Quantum Max Cut on a polyhedron of 4 triangles and 6 quadrilaterals, with weights

On 10 qubits, hᵢⱼ = (1 − SWAPᵢⱼ)/2 projects on a singlet. Bound the top eigenvalue λ of Σ w hᵢⱼ over the 18 edges:
w = 3 on 1–7, 3–7, 6–7, 7–8
w = 2 on 1–2, 1–10, 8–9, 8–10
w = 1 on 2–3, 2–10, 3–4, 3–6, 4–5, 4–10, 5–6, 5–10, 6–9, 9–10

Bounds are rounded outwards (lower ones down, upper ones up). Percentages come from the printed bounds, and the share of λ that the matching achieves is rounded down.

Any state's score bounds λ from below. A maximum cut, {1,3,5,6,8} | {2,4,7,9,10}, misses 2–10, 3–6, 4–10, 5–6, 9–10, and scores 25/2 as a product state. Singlets on the matching 1–10, 2–3, 4–5, 6–7, 8–9 leave 1/4 on the other edges, and score 9 + 21/4 = 14.25.

From above, a star of d edges has Σh ≤ (d+1)/2, so the positive parts of 2⟨h⟩ − 1 form a fractional matching. Its dual, yᵢ + yⱼ ≥ w with y = 5/2 on {7}, 3/2 on {1,8} and 1/2 on {2…6,9,10}, gives λ ≤ (30 + 9)/2 = 19.5.

Squares of Hermitian operators are nonnegative, and expand by h² = h and {hᵢⱼ, hᵢₖ} = (hᵢⱼ + hᵢₖ − hⱼₖ)/2. Images are under (1 8)(2 9)(3 6)(4 5).
  (5 − 3(h₁,₂ + h₁,₁₀) − 2h₁,₇)² = 25 − 13.5(h₁,₂ + h₁,₁₀) − 10h₁,₇ − 3(h₂,₇ + h₇,₁₀) − 4.5h₂,₁₀, weight 16, 2 images
  (8 − 4(h₂,₃ + h₃,₄ + h₃,₇) − h₃,₆)² = 64 − 30(h₂,₃ + h₃,₄ + h₃,₇) − 9h₃,₆ − 8(h₂,₄ + h₂,₇ + h₄,₇) − 2(h₂,₆ + h₄,₆ + h₆,₇), weight 5, 2 images
  (5 − 2(h₁,₇ + h₃,₇ + h₆,₇ + h₇,₈))² = 25 − 10(h₁,₇ + h₃,₇ + h₆,₇ + h₇,₈) − 2(h₁,₃ + h₁,₆ + h₁,₈ + h₃,₆ + h₃,₈ + h₆,₈), weight 29
  (3 − 2(h₁,₂ + h₁,₁₀ + h₂,₁₀))² = 9 − 6(h₁,₂ + h₁,₁₀ + h₂,₁₀), weight 14, 2 images
  (3 − 2(h₄,₅ + h₄,₁₀ + h₅,₁₀))² = 9 − 6(h₄,₅ + h₄,₁₀ + h₅,₁₀), weight 25
The weighted sum is ≥ 0, with constant 2×16×25 + 2×5×64 + 29×25 + 2×14×9 + 25×9 = 2642. Dropping non-edges, each coefficient of −h should reach 150w:
  1–2, 8–9: 16×13.5 + 14×6 = 300
  1–7, 7–8: 16×10 + 29×10 = 450
  1–10, 8–10: 16×13.5 + 14×6 = 300
  2–3, 6–9: 5×30 = 150
  2–10, 9–10: 16×4.5 + 14×6 = 156
  3–4, 5–6: 5×30 = 150
  3–6: 2×5×9 + 29×2 = 148, short by 2
  3–7, 6–7: 5×30 + 5×2 + 29×10 = 450
  4–5: 25×6 = 150
  4–10, 5–10: 25×6 = 150
Since h ≤ 1, λ ≤ (2642 + 2)/150 < 17.6267.

Diagonalization certifies 16.56048 ≤ λ ≤ 16.56049. Measured from the lower end, the stars are 18% off and these squares 6.4%. At level k of a hierarchy, a semidefinite program finds the best sum of squares of degree-k polynomials in Paulis or swaps:
  Pauli level 1 (25 moments): λ ≤ 22.9796, 39% off
  swap level 1 (351 moments): λ ≤ 16.8662, 1.8% off
  Pauli level 2 (351 moments, 0.2 s): λ ≤ 16.6510, 0.55% off
  swap level 1 plus products of two edges (1549 moments, 4 s): λ ≤ 16.56049, <0.001% off

Uncertified ⟨h⟩ at swap level 1 (in brackets, the top eigenstate), for one edge of each symmetry class: 0.66 (0.64) on 1–2, 0.59 (0.59) on 1–7, 0.66 (0.69) on 1–10, 0.73 (0.79) on 2–3, 0.13 (0.06) on 2–10, 0.56 (0.38) on 3–4, 0.21 (0.14) on 3–6, 0.58 (0.59) on 3–7, 0.74 (0.95) on 4–5, 0.37 (0.26) on 4–10. The relaxation puts 12.018 on the 36 pairs within {1…8,10}, where a total spin ≥ 1/2 allows (9 − 1)(9 + 3)/8 = 12. That constraint with its symmetry images gives 16.8645, closing 1% of the gap.

Total spin 5 scores 0. For each lower total spin S, the top eigenvalue, and its bound from swap level 1 with ⟨hS²⟩ = S(S+1)⟨h⟩ imposed:
  S = 4, irrep [9,1], dimension 10 − 1 = 9: x/2 ≈ 8.004, where x⁴ − 34x³ + 381x² − 1614x + 2010 = 0; bound 8.004
  S = 3, irrep [8,2], dimension 45 − 10 = 35: 12.461; bound 12.533
  S = 2, irrep [7,3], dimension 120 − 45 = 75: 14.363; bound 14.799
  S = 1, irrep [6,4], dimension 210 − 120 = 90: 15.809; bound 16.332
  S = 0, irrep [5,5], dimension 252 − 210 = 42: 16.560; bound 16.802
Only S = 0 has a bound reaching λ.

By the printed squares alone, the matching achieves 14.25/17.6267 ≥ 80.8% of λ.